Grand potential of free fermions on the hexagonal diamond lattice with two types of bond at T = 1/2

The infinite hexagonal diamond lattice has sites A, B, C and D in each cell (r₁,r₂,r₃). With a bare letter meaning cell 0, the bonds of type 1 are the translates of A–B, A–B(−1,0,0), A–B(0,−1,0), A–D(0,0,−1), C–D, C–D(1,0,0) and C–D(0,1,0); those of type 2 are the translates of B–C. Spinless fermions hop with the one-particle matrix h, whose elements are −2 on type 1 and −1 on type 2, with site energies 0 on A, D and 2 on B, C measured from the chemical potential. With Boltzmann's constant 1, bound W = 1/2 − T ln 2 − Ω, where Ω is the grand potential per site.

Bounds are rounded outwards (lower ones down, upper ones up), and the gaps between them come from the printed numbers.

Over h's eigenvalues ε, Ω = ⟨ε⟩/2 − T⟨ln 2cosh(ε/2T)⟩. So W is the mean of g(x) = (1/2) ln cosh(√x) over the spectrum of x = h². As a sum of T ln(1 + x/ν²) over Matsubara frequencies ν, g has derivatives of alternating sign. The largest absolute row sum of h is 9, so x ≤ 81.

Summing the squares in a row of hᵏ gives the diagonal of h²ᵏ.
At A and D, h²: 4×2² = 16; h⁴: 16² + 12×4² + 3×2² = 460; h⁶: 3×58² + 56² + 24² + 9×16² + 12² + 18×8² + 9×4² = 17548; h⁸: 460² + 3×204² + 9×196² + 3×114² + 96² + 6×64² + 48² + 27×32² + 2×24² + 21×16² + 12×8² = 792220.
At B and C, h²: 4×2² + 1² = 17; h⁴: 17² + 13×4² + 3×2² = 509; h⁶: 62² + 3×58² + 37² + 24² + 9×16² + 24×8² + 3×4² = 19769; h⁸: 509² + 9×204² + 3×196² + 184² + 3×114² + 96² + 6×64² + 6×48² + 27×32² + 2×24² + 15×16² + 12×8² = 902741.

For k = 0, 1, …, the moments mₖ = ⟨xᵏ⟩ begin 1, 33/2, 969/2, 37317/2, 1694961/2, 85610493/2, 4643925417/2, 264745031157/2. The means of (81 − x)xᵏ begin 129/2, 852, 20586, 663858, 25840674, 1145262258.

A Gauss, Radau or Lobatto rule replaces the spectrum by a few weighted nodes with the same moments up to order K, fixing none, one or both ends of x's range as nodes. The others are the roots of a polynomial that is orthogonal under the weight which vanishes at those ends. The rule integrates a Hermite interpolant of g, whose remainder has one sign, so rules with a node at 0 give lower bounds and the others upper bounds.
K = 1: Lobatto gives (43/54) g(0) + (11/54) g(81), so W ≥ 0.846.
   Gauss gives g(33/2), so W ≤ 1.685.
K = 2: Radau gives (283/646) g(0) + (363/646) g(323/11), so W ≥ 1.327.
   Radau gives 0.9515 g(568/43) + (283/5830) g(81) ≈ 1.400 + 0.202, so W ≤ 1.602.
K = 3: Lobatto gives 0.3610 g(0) + 0.6204 g(3431/142) + 0.01864 g(81) ≈ 0 + 1.310 + 0.077, so W ≥ 1.387.
   Gauss, from the roots of 283x² − 14219x + 97500, gives 0.75465 g(8.1930) + 0.24535 g(42.051) ≈ 0.8197 + 0.7105, so W ≤ 1.531.
K = 4: Radau, from the roots of 1625x² − 109853x + 1388104, gives 0.2614 g(0) + 0.6186 g(16.82) + 0.1200 g(50.78) ≈ 0 + 1.054 + 0.386, so W ≥ 1.440.
   Radau, from the roots of 66877x² − 2808841x + 15758180, gives 0.6697 g(6.669) + 0.3223 g(35.33) + 0.007991 g(81) ≈ 0.635 + 0.846 + 0.033, so W ≤ 1.514.
K = 5: Lobatto, from the roots of 787909x² − 46389297x + 506937060, gives 0.2288 g(0) + 0.59788 g(14.498) + 0.16955 g(44.379) + 0.003796 g(81) ≈ 0 + 0.93119 + 0.50599 + 0.01577, so W ≥ 1.452.
   Gauss, from the roots of 181421x³ − 15689694x² + 327073173x − 1180094340, gives 0.5219 g(4.548) + 0.41229 g(25.216) + 0.06576 g(56.72) ≈ 0.3793 + 0.8923 + 0.2248, so W ≤ 1.497.

Gaps are relative to the last row's midpoint, W ≈ 1.48, and some odd K are skipped.
K | W ≥ | W ≤ | gap/W
6 | 1.465 | 1.492 | 1.8%
7 | 1.468 | 1.485 | 1.1%
8 | 1.4725 | 1.4822 | 0.66%
10 | 1.4748 | 1.4787 | 0.26%
12 | 1.4757 | 1.4774 | 0.11%
14 | 1.47614 | 1.47679 | 0.044%
These rules and 14 exact moments took 0.5 s. The high-temperature series begins 33/8 − 323/16 + 12439/60 − 3201593/1120 ≈ −2667, with growing terms. Over a range of T, K = 8 gives:
T | W ≥ | W ≤
2 | 0.829181 | 0.829185
1 | 1.20332 | 1.20399
1/2 | 1.4725 | 1.4822
1/4 | 1.619 | 1.648
1/8 | 1.693 | 1.734

The derivatives of ½√x tanh(√x/2T) and of √x alternate too. At K = 14, the first gives the energy −1.2783 ≤ ⟨H − μN⟩ ≤ −1.2746 per site, hence for the entropy s = (⟨H − μN⟩ − Ω)/T, 0.0888 ≤ s ≤ 0.0976. The second gives −1.306 ≤ Ω ≤ −1.284 at T = 0.